Two qubits with XY exchange, and one mode with transverse coupling

With Pauli matrices X, Y, Z and an untruncated oscillator a, in units of a's quantum,
H = 1.5(Z₁ + Z₂) + X₁X₂ + Y₁Y₂ + a†a + (X₁ + X₂)(a + a†).
Bound the ground energy E from below, by sums of squares and by constraints on the ground state's moments.

Bounds are rounded outwards (lower ones down, upper ones up). Gaps and percentages come from the printed numbers, unless stated otherwise.

H is real and commutes with Z₁Z₂(−1)^(a†a) and the relabelling (2 → 1, 1 → 2). A Ritz state with up to 20 quanta gives E ≤ −3.90076, which is S ≈ 0.901 below the uncoupled level at −3.000. Dropping the square A†A with A = X₁ + X₂ + a leaves −2 + 1.5(Z₁ + Z₂) − X₁X₂ + Y₁Y₂, so E ≥ −5.6056, a gap of 1.9 S.

Any other squares A†A may be dropped too, if what remains acts on the qubits alone. Letting A combine a, a† and qubit operators of the same symmetry gives −4.1336, closing 86% of that gap. Further terms in A, the best pair first, with the runners-up in brackets:
X₁X₂a and X₁X₂a†: −3.9794, 95% closed (in their place, the pair with Z₁Z₂a would reach about −4.0166 and that with Y₁Y₂a −4.0368).
Y₁Y₂a and Y₁Y₂a†: −3.9469, 97% closed (in their place, the pair with Z₁Z₂a would reach about −3.9469 and that with (Z₁a + Z₂a) −3.9794).

Pruned and rounded, such a certificate is H = R + Σ Qᵢⱼvᵢ†vⱼ, with Q positive semidefinite and given by its lower triangle:
v = (X₁ + X₂, i(Y₁ + Y₂), i(Y₁Z₂ + Z₁Y₂), a, a†, X₁X₂a, X₁X₂a†),
Q = [1.006; −0.631, 0.401; 0.038, −0.018, 0.011; 0.492, −0.315, 0.01, 0.259; 0.505, −0.315, 0.023, 0.239, 0.259; 0.47, −0.302, 0.008, 0.233, 0.237, 0.241; −0.467, 0.302, −0.005, −0.237, −0.233, −0.239, 0.241].
Expanding reproduces H's terms with oscillators, here up to adjoints and relabelling:
X₁a: 0.492 + 0.505 + 0.47 − 0.467 = 1
a†a: 0.259 + 0.259 + 0.241 + 0.241 = 1
iY₁a: 0.315 − 0.315 = 0
X₁Z₂a: 0.302 − 0.302 = 0
iY₁Z₂a: −0.01 + 0.023 − 0.008 − 0.005 = 0
a²: 0.239 − 0.239 = 0
X₁X₂a²: −0.237 + 0.237 = 0
X₁X₂a†a: 2·0.233 − 2·0.233 = 0
What remains is R = −3.336 + 0.274(Z₁ + Z₂) − 0.568X₁X₂ + 0.046Y₁Y₂ + 0.152Z₁Z₂, whose lowest eigenvalue gives E ≥ −4.01. This short version closes 94% of the first gap.

Allowing every A that is linear in the oscillator is the same as minimizing ⟨H⟩ over moments of degree 2 with all ⟨A†A⟩ ≥ 0, and gives −3.9469. An eigenstate also has ⟨[H, O]⟩ = 0, which that optimum violates. Of the most violated cases, these four gain most, with shares from unrounded bounds:
[H, X₁Z₂a] = −Z₂ − iX₁Y₂ − 2iY₂a − X₁Z₂a + 3iY₁Z₂a − 2i(X₁Y₂a² + X₁Y₂a†a) has the mean −0.60. Imposed alone, it closes 51% of what is left.
[H, X₁X₂a²] = −2(X₁a + X₂a) − 2X₁X₂a² + 3i(X₁Y₂a² + Y₁X₂a²) has the mean 1.4. Imposed alone, it closes 39% of what is left.
[H, iY₁a] = −Z₁ − iY₁X₂ + 3X₁a − iY₁a − 2Z₁X₂a − 2(Z₁a² + Z₁a†a) has the mean 0.60. Imposed alone, it closes 18% of what is left.
[H, X₁a] = −1 − X₁X₂ − X₁a + 3iY₁a − 2iZ₁Y₂a has the mean 0.056. Imposed alone, it closes 8.9% of what is left.
A ground state has ⟨O†[H, O]⟩ ≥ 0 as well, since O cannot lower its energy. One case limits the fourth moment:
O = a²: ⟨2(X₁a†²a + X₂a†²a) + 2a†²a²⟩ ≤ 0.

In the table O runs over the products whose commutator fits the degree, and ⟨Oᵢ†[H, Oⱼ]⟩ is a positive matrix.
constraints | moments | lower bound | gap/S | time
degree 2: squares | 19 | −3.9469 | 0.051 | 10 ms
and [H, O] | 19 | −3.9076 | 0.0076 | 20 ms
and O†[H, O] | 19 | −3.9063 | 0.0061 | 40 ms
degree 4: squares alone | 44 | −3.9468 | 0.051 | 40 ms
and O†[H, O] for O = a² | 44 | −3.9164 | 0.017 | 30 ms
and [H, O] | 44 | −3.9033 | 0.0028 | 30 ms
and O†[H, O] | 44 | −3.90149* | 8.1e-4 | 0.1 s
*Proved, but the solver was too inaccurate to tell whether these constraints give more.
Squares of degree 4 alone gain nothing beyond numerical accuracy, as their quartic terms cannot cancel. The solver's residuals are bounded with the ground state's ‖aᵏψ‖ ≤ 2ᵏ, which follows from taking those powers for O. Maximizing ⟨H⟩ under the last row's constraints gives E ≤ −3.886 with no trial state.

With ⟨H⟩ held below the Ritz bound, the sixth row encloses these moments of the equal mixture of ground states:
moment | first row's optimum (uncertified) | proved
⟨Z₁⟩ | −0.551 | [−0.60, −0.56]
⟨X₁X₂⟩ | 0.734 | [0.64, 0.70]
⟨Y₁Y₂⟩ | −0.143 | [−0.098, −0.093]
⟨X₁a⟩ | −1.363 | [−1.33, −1.23]
⟨a²⟩ | 2.725 | [2.46, 2.66]
⟨a†a⟩ | 2.566 | [2.24, 2.51]